Rydberg blockade on an 11-site patch of the kagome lattice, at detuning Δ = 0

11 atoms sit on a triangular grid of spacing 1 (dots are empty):
 .   .   1   .   .
   2   .   3   .
 4   5   6   7   8
   .   9   .  10
 .   .  11   .   .
A radius of 1.3 blockades 14 pairs: 1–3, 2–4, 2–5, 3–6, 3–7, 4–5, 5–6, 5–9, 6–7, 6–9, 7–8, 7–10, 8–10, 9–11. No such pair may be doubly excited. In units of half the Rabi frequency, H = −Σ σˣᵢ − Δk on the allowed configurations, where k counts excited atoms and Δ = 0. Bound the lowest energy E₀.

Bounds, including those on Hψ/ψ, ⟨k⟩ and the cliques' levels, are rounded outwards (lower ones down, upper ones up). Widths come from the printed bounds.

Keeping the blockade only inside the cliques {1}, {2,4,5}, {3,6,7}, {8,10}, {9,11} enlarges the space, which can only lower the energy. Each clique is then a superatom whose drive grows as √size, with lowest level −√3 > −1.733, −√2 > −1.415 and −√1 = −1, so E₀ ≥ −2×1.733 − 2×1.415 − 1 = −7.296.

Off-diagonal elements are ≤ 0, so E₀ ≥ min Hψ/ψ for any ψ > 0 (Barta). The N(k) configurations with k excitations leave at most F(k) atoms free to be excited. Take ψ = 0.66ᵏ. Then Hψ/ψ (last column) is lowest for an excited set that leaves the most free:
k | N | such a set | its free atoms | F | −k/0.66 − 0.66F ≥
0 | 1 | {} | {1…11} | 11 | −7.26
1 | 11 | {1} | {2,4…11} | 9 | −7.46
2 | 41 | {1,11} | {2,4…8,10} | 7 | −7.66
3 | 63 | {1,2,11} | {6,7,8,10} | 4 | −7.19
4 | 37 | {1,2,6,11} | {8,10} | 2 | −7.39
5 | 4 | {1,2,6,8,11} | {} | 0 | −7.58
So this ψ gives E₀ ≥ −7.66. From above, ψ = 0.6ᵏ weights the rows by N×0.36ᵏ ≈ 1, 3.96, 5.31, 2.94, 0.621, 0.0242. The unrounded weights give ⟨k⟩ ≥ 1.876, so E₀ ≤ −(2/0.6)⟨k⟩ ≤ −6.25.

Now let ψ be any function of k. Barta gives E₀ ≥ −7.43 if every ratio r(k) = ψ(k+1)/ψ(k) has F(k)r(k) ≤ 7.43 − k/r(k−1). Rounding each down:
  r(0) = 7.43/11 → 0.675
  r(1) = (7.43 − 1/0.675)/9 → 0.66
  r(2) = (7.43 − 2/0.66)/7 → 0.628
  r(3) = (7.43 − 3/0.628)/4 → 0.663
  r(4) = (7.43 − 4/0.663)/2 → 0.698
and finally 7.43 − 5/0.698 ≈ 0.27 ≥ 0. This is a tridiagonal eigenproblem with squared off-diagonals (k+1)F(k) = 11, 18, 21, 16, 10. Rayleigh's upper bound replaces F(k) by its mean (k+1)N(k+1)/N(k), giving 11, 2²×41/11 ≈ 14.9, 3²×63/41 ≈ 13.8, 4²×37/63 ≈ 9.40, 5²×4/37 ≈ 2.70.

Or each excited atom brings its own factor:
atoms | neighbours | factor | true occupation ≈
1, 11 | 1: {3} | 0.85 | 0.37
2, 4, 8, 10 | 2: {4,5} | 0.63 | 0.21
3, 9 | 3: {1,6,7} | 0.53 | 0.10
5, 7 | 5: {2,4,6,9} | 0.44 | 0.06
6 | 6: {3,5,7,9} | 0.72 | 0.20
Of the 157 configurations, none is worse than the first of these three:
  {2,3,8,9} excited, none free: −2/0.63 − 2/0.53 ≥ −6.949
  {1,2,7,9} excited, none free: −1/0.85 − 1/0.63 − 1/0.44 − 1/0.53 ≥ −6.924
  {1,2,6,8,11} excited, none free: −2/0.85 − 2/0.63 − 1/0.72 ≥ −6.917
So E₀ ≥ −6.949, against −7.66 with one factor.

Barta's and Rayleigh's bounds, each optimized separately, with parameters counted after symmetry and widths relative to the 6.425 that driving provably gains:
  ψ(k), from the two tridiagonal eigenvalues (5 parameters): [−7.4201, −6.2696], 18%
  a factor per excited atom (5 parameters): [−6.9009, −6.4150], 7.6%
  × a function of k (9 parameters): [−6.6101, −6.4171], 3.0%
  × a factor per free atom (12 parameters): [−6.4590, −6.4246], 0.54%
  × pair factors at distance 2 in the blockade graph (16 parameters): [−6.4501, −6.4247], 0.40%
  eigenvector (all 157 configurations): [−6.4251, −6.4250]

Elsewhere ψ(k) gives [−2.48, −2.32] at Δ = −4, [−13.76, −11.92] at Δ = 2 and [−100.50, −100.13] at Δ = 20. For large Δ the ends approach −5Δ − 10/Δ and −5Δ − 2.70/Δ.